Making a bootstrap see the offset charge of a Cooper-pair box with Josephson energy −cos φ − cos 2φ

An island has H = 4(n − g)² + V in units of e²/2C, with V = −cos φ − cos 2φ and offset charge g = 0.25. The phase has period 2π, and n = −i d/dφ counts Cooper pairs, with no cut-off. Bound the ground energy E₀.

Bounds, including those on the charging energy, ε and the shift, are rounded outwards (lower ones down, upper ones up). Gaps and percentages come from the printed numbers.

The charging energy is 4n² − 2n + 0.25. With u = exp(iφ), n − g has the same commutators as n, so squares alone can't prove more than the ground energy at g = 0. But charges are integers, which makes P = n(n − 1) nonnegative.

Subtracting
  1.2n(n − 1)
leaves the charging energy 2.8n² − 0.8n + 0.25, which is at least 0.1928 for all real n. Its offset can only raise the energy, so E₀ ≥ 0.1928 + min ε, where ε is the local energy of any exp F under 2.8n² + V. Take
  F = 0.37 cos φ + 0.06 cos 2φ
  ∂F = −0.37 sin φ − 0.12 sin 2φ
  ε = −0.21182 − 0.08832 cos φ − 0.13634 cos 2φ + 0.12432 cos 3φ + 0.02016 cos 4φ
A sum of squares proves ε ≥ −0.39, so E₀ ≥ −0.1972. On the charge states −1, 0, 1, 2,
  H = [6.25, −0.5, −0.5, 0; −0.5, 0.25, −0.5, −0.5; −0.5, −0.5, 2.25, −0.5; 0, −0.5, −0.5, 12.25],
and the vector (0.1, 1, 0.26, 0.05) gives E₀ ≤ 0.043.

Level L imposes ⟨O†O⟩ ≥ 0 on products of up to L of V's exponentials, or up to L − 1 and one charge, and ⟨O†PO⟩ ≥ 0 on products of up to L − 1. The duals are checked exactly. The gap is the distance to the best upper bound, relative to the shift E₀(g) − E₀(0) ≈ 0.204.

L | free moments | lower bound without P | with P | gap | seconds
1 | 8 | −0.29 | −0.19 | 1.1 | 0.01
2 | 20 | −0.1766 | 0.0269 | 0.0054 | 0.02
3 | 32 | −0.17649600 | 0.02799492 | 2.8×10⁻⁶ | 0.05

A trial state with |n| ≤ 30 gives E₀ ≤ 0.02799549. At g = 0, the last bound without P and a similar trial state put E₀(0) in [−0.17649600, −0.17649597], so the shift lies in [0.20449089, 0.20449149]. At level 2 the heaviest term with P is about 1.8 O†PO, with O ≈ 1 − 0.2u − 0.1u⁻¹, rounded to tenths and without any smaller terms.

kept at level 2 (selected cases) | lower bound | part of the full gain
no P | −0.1766 | 0%
only ⟨P⟩ ≥ 0 | −0.0652 | 54.7%
everything | 0.0269 | 100%

The last optimum without P has ⟨n⟩ = g and ⟨n(n − 1)⟩ = −0.14, which no integer charge allows.

As the offset varies:

g | E₀, from level 2 and a trial state
0.1 | [−0.14288, −0.14250]
0.2 | [−0.04398, −0.04322]
0.3 | [0.10926, 0.11012]
0.4 | [0.2807, 0.2820]
0.5 | [0.3702, 0.3714]